The 2pσ level of FB¹³⁺ at R = 1 bohr

An electron in ℝ³ has H = −½Δ − 9/r_A − 5/r_B in atomic units, with A and B fixed 1 apart. In ξ = r_A+r_B and η = r_B−r_A, 2pσ has axial angular momentum m = 0, no node in ξ and one node in η. We enclose the 2pσ eigenvalue E.

Bounds are rounded outwards (lower ones down, upper ones up). Gaps and percentages come from the printed numbers, unless stated otherwise.

At R = 0 the level is the 2p state of charge 14, at −49/2. 1sσ and 2pσ never cross, so at large R they end at −81/2 (n = 1 on A) and −25/2 (n = 1 on B), 2pσ with parabolic numbers n₁ = 0, n₂ = 0. The multipole series −25/2 − 9/R estimates −21.50, without proof.

With E = −2p², 2r_Ar_B(H−E) splits into
X = −∂(ξ²−1)∂ + p²(ξ²−1) − 14ξ on ξ > 1 and Y = −∂(1−η²)∂ + p²(1−η²) − 4η on |η| < 1.
Let α be X's lowest eigenvalue, and β Y's second. Both grow with p, and they cancel at the p of 2pσ. So any p and λ with α ≥ λ ≥ −β prove E ≥ −2p², and the reverse inequalities prove the reverse.

For a lower bound take p = 3.35 and λ = −8.5, and put ν = 14/2p = 140/67 and x = 6.7(ξ−1). Expand in Laguerre functions, f = e^(−x/2) Σ cₖLₖ(x). X is the diagonal 13.4(k+1/2) − ν(ν−1) − 14, plus D†D with D = x d/dx + x/2 − 73/67. D†D is a sum of squares that link neighbouring k. Dropping the squares that reach k ≥ 2 can only lower X + 8.5. It leaves a diagonal tail ≥ 25.7 and this form, exact in the proof and rounded here:
−1.077c₀² + 12.32c₁² + (1.090c₀ + c₁)².
Gaussian elimination, here and below on the exact form, gives the pivots 0.110 (c₀), 2.58 (c₁). Each negative one counts an eigenvalue under λ, and with no negative pivot, α ≥ −8.5.

On series Σ (2l+1)uₗPₗ(η) of Legendre polynomials, Y − 8.5 has the form Σ [(2l+1)(l²+l−12.5)uₗ² + 4(l+1)(uₗ−uₗ₊₁)² + 11.2225(l+1)(l+2)(uₗ−uₗ₊₂)²/(2l+3)]. Dropping the squares that reach l ≥ 5 leaves a tail ≥ 17.5 and this symmetric 5×5 band matrix:
l | diagonal | to l+1 | to l+2 | pivot
0 | −1.018 | −4 | −7.482 | −1.02
1 | −6.033 | −8 | −13.47 | 9.68
2 | 14.22 | −12 | −19.24 | 21.9
3 | 37.97 | −16 | – | 4.85
4 | 102.7 | – | – | 85.8
With one negative pivot, β ≥ 8.5 and E ≥ −2(3.35)² ≥ −22.45.

For an upper bound keep every square, but set the coefficients with k ≥ 2 or l ≥ 5 to zero, which can only raise α and β. At p = 3.3, λ = −8.6 and ν = 70/33, X + 8.6 gives
−1.178c₀² + 12.02c₁² + (1.121c₀ + c₁)² + (0.1212c₁)²,
which is about −0.77 at (c₀, c₁) = (9, −1), so α < −8.6. Y − 8.6 gives Σ [(2l+1)(l²+l−12.6)uₗ² + 4(l+1)(uₗ−uₗ₊₁)² + 10.89(l+1)(l+2)(uₗ−uₗ₊₂)²/(2l+3)]:
l | diagonal | to l+1 | to l+2 | pivot
0 | −1.34 | −4 | −7.26 | −1.34
1 | −6.732 | −8 | −13.07 | 5.21
2 | 12.93 | −12 | −18.67 | 16.4
3 | 61.07 | −16 | – | −2.10
4 | 151.0 | – | – | 172
With 2 negative pivots, β < 8.6 and E < −21.78.

Keeping N Laguerre and L Legendre terms, and tuning p, gives these bounds on E. The spreads are the distances between the two bounds on α, and on β, at the true p.
N | L | α spread | β spread | lower | upper | gap/(−E) | time
0 | 0 | – | – | −127 | none | – | 5 ms
2 | 3 | 0.0001 | 4 | −42.1 | −21.1 | 96% | 6 ms
2 | 5 | 0.0001 | 0.2 | −22.26 | −21.85 | 1.9% | 7 ms
2 | 7 | 0.0001 | 0.001 | −21.8737 | −21.8706 | 0.014% | 6 ms
2 | 9 | 0.0001 | 3×10⁻⁶ | −21.87099 | −21.87073 | 0.0012% | 6 ms
3 | 9 | 3×10⁻⁷ | 3×10⁻⁶ | −21.8707758 | −21.8707677 | 3.7×10⁻⁵% | 7 ms
4 | 11 | 5×10⁻⁹ | 3×10⁻⁹ | −21.870768134 | −21.870768115 | 8.7×10⁻⁸% | 6 ms
The first row, with no squares, solves 2p + 7/p − 49/p² = 16. With long cuts but one whole group of squares omitted, the bound is −67.4 without p²(1−η²) (208% too low), −47.6 without 4(1−η) (118% too low) and −24.4 without D†D (12% too low). The estimate −21.50 was 1.7% too high.

Uncertified, the eigenfunctions of X and Y for 2pσ have ⟨ξ⟩ = 1.179, ⟨ξ²⟩ = 1.421, ⟨η⟩ = −0.713 and ⟨η²⟩ = 0.615. So ⟨1/r_A⟩ = 2(1.179 − 0.713)/(1.421 − 0.615) = 1.16, ⟨1/r_B⟩ = 2(1.179 + 0.713)/(1.421 − 0.615) = 4.69. Their unrounded values give ⟨−½Δ⟩ = 12.0 and, by the virial theorem, dE/dR = 9.9.

Stretching FB¹³⁺ in 2pσ, cuts that reach a gap of 0.01% before rounding give:
R | p | N | L | E
0.5 | 1.9 | 2 | 6 | [−29.073, −29.069]
1 | 3.3 | 2 | 8 | [−21.871, −21.870]
1.5 | 4.6 | 2 | 8 | [−18.580, −18.577]
2.5 | 7.1 | 2 | 10 | [−16.110, −16.107]
4 | 11 | 2 | 13 | [−14.752, −14.751]
8 | 21 | 2 | 17 | [−13.626, −13.624]
At R = 0.5 the level is below both its limits, so neither −49/2 nor −25/2 bounds it from below.